A donor in a parabolic well and a parallel magnetic field

The confinement has ω_x = 1, and B = 0.2 lies along z. In effective atomic units and without spin, H = ½(p + A)² + ½x² − 1/r, with A = (0, 0.2x, 0). Enclose E, the lowest level with odd parity under (x, y) → (−x, −y) and even parity under z → −z, in the 3D continuum.

Bounds, including intermediate ones, are rounded outwards (lower ones down, upper ones up). Gaps and percentages come from the printed numbers.

Expanded, H = H₀ − 1/r with H₀ = ½p² + 0.52x² + 0.2x p_y. Its normal modes have Ω⁴ − 1.04Ω² = 0, or Ω = 0 and 1.0198, and motion along z is free. So its spectrum in the sector starts at E₀ ≈ 0.5099.

By the diamagnetic inequality, 0.43(p + A)² − 1/r ≥ −0.5/0.86. The rest of H is at least 0.1876, so E ≥ −0.3938. Giving 0.28p² to the attraction puts its level n = 2 at −0.125/0.56. Then H₀ − 0.28p² has Ω⁴ − 0.4576Ω² = 0, or Ω = 0 and 0.6765, so it's at least 0.3382. Together, E ≥ 0.1149. From above, the trial function r e^(−λr) with nℓ, m = 2p, −1 has ⟨H⟩ = 0.5λ² − 0.5λ − 0.1 + 1.56/λ², and λ = 1.5 gives E ≤ 0.9684.

To prove E ≥ ε, show that H − ε has no negative eigenvalue. For a share t of the kinetic energy, write H − ε = [t(p² + λ²)/2 − 1/r] + W. The bracket is diagonal in the Sturmians, which are Coulomb functions with the common exponent λ and ⟨1/r⟩ = 1. Its entries are tλn − 1, with n = radial nodes + ℓ + 1, so only the first few are negative. If W ≥ 0, then W ≥ WP(PWP)⁻¹PW for any projector P (Aronszajn), and with P on a few Sturmians that leaves a finite matrix.

Now P takes all Sturmians with n ≤ N. The upper bound is Rayleigh–Ritz's in the same shells, with its own λ, and both are checked in interval arithmetic.
N | functions | λ | t | lower | upper | gap/binding | seconds, given λ
2 | 2 | 1.6 | 0.24 | 0.13 | 0.65 | 2.6 | 0.01
3 | 4 | 1.2 | 0.32 | 0.19 | 0.59 | 2.0 | 0.01
4 | 10 | 1.5 | 0.21 | 0.19 | 0.41 | 1.1 | 0.01
6 | 28 | 2 | 0.114 | 0.249 | 0.352 | 0.52 | 0.02
8 | 60 | 2 | 0.103 | 0.273 | 0.327 | 0.27 | 0.04
11 | 140 | 2 | 0.096 | 0.292 | 0.317 | 0.13 | 0.07
15 | 336 | 2 | 0.09 | 0.3040 | 0.3114 | 0.037 | 0.3
17 | 480 | 2 | 0.089 | 0.3065 | 0.3106 | 0.021 | 0.8
With E₀ ≈ 0.509902, the binding energy obeys 0.1993 ≤ E₀ − E ≤ 0.2035, and relative gaps use its lower end. The earlier lower bounds fall short of the best upper one by 353% (diamagnetic inequality) and 98.2% (shared kinetic energy).

Keeping only the lowest angular momenta, at N = 11 and the same λ, with t searched afresh:
max ℓ | its weight in ψ at N = 17 (uncertified) | lower | upper
1 | 0.7458 | 0.14 | 0.58
3 | 0.1797 | 0.215 | 0.399
5 | 0.0519 | 0.257 | 0.346
7 | 0.0158 | 0.277 | 0.326

The best Ritz function's moments (uncertified), with the first trial's in brackets, are ⟨1/r⟩ ≈ 0.373 (0.750), ⟨x²⟩ ≈ 0.488 (1.33), ⟨y²⟩ ≈ 9.72 (1.33), ⟨z²⟩ ≈ 3.32 (0.667) and ⟨L_z⟩ ≈ −0.00987 (−1.00).

Other levels, bounded the same way:
sector | level | lower | upper | level − E ≥ | ≤
even m, even in z | 1 | −0.24111 | −0.24109 | −0.55171 | −0.54759
even m, odd in z | 1 | 0.3076 | 0.3152 | −0.0030 | 0.0087

Varying a factor on the confining frequencies:
factor | E₀ | binding at least | at most
0.3 | 0.1803 | 0.20964 | 0.20972
0.7 | 0.3640 | 0.1986 | 0.2009
1 | 0.5099 | 0.1993 | 0.2035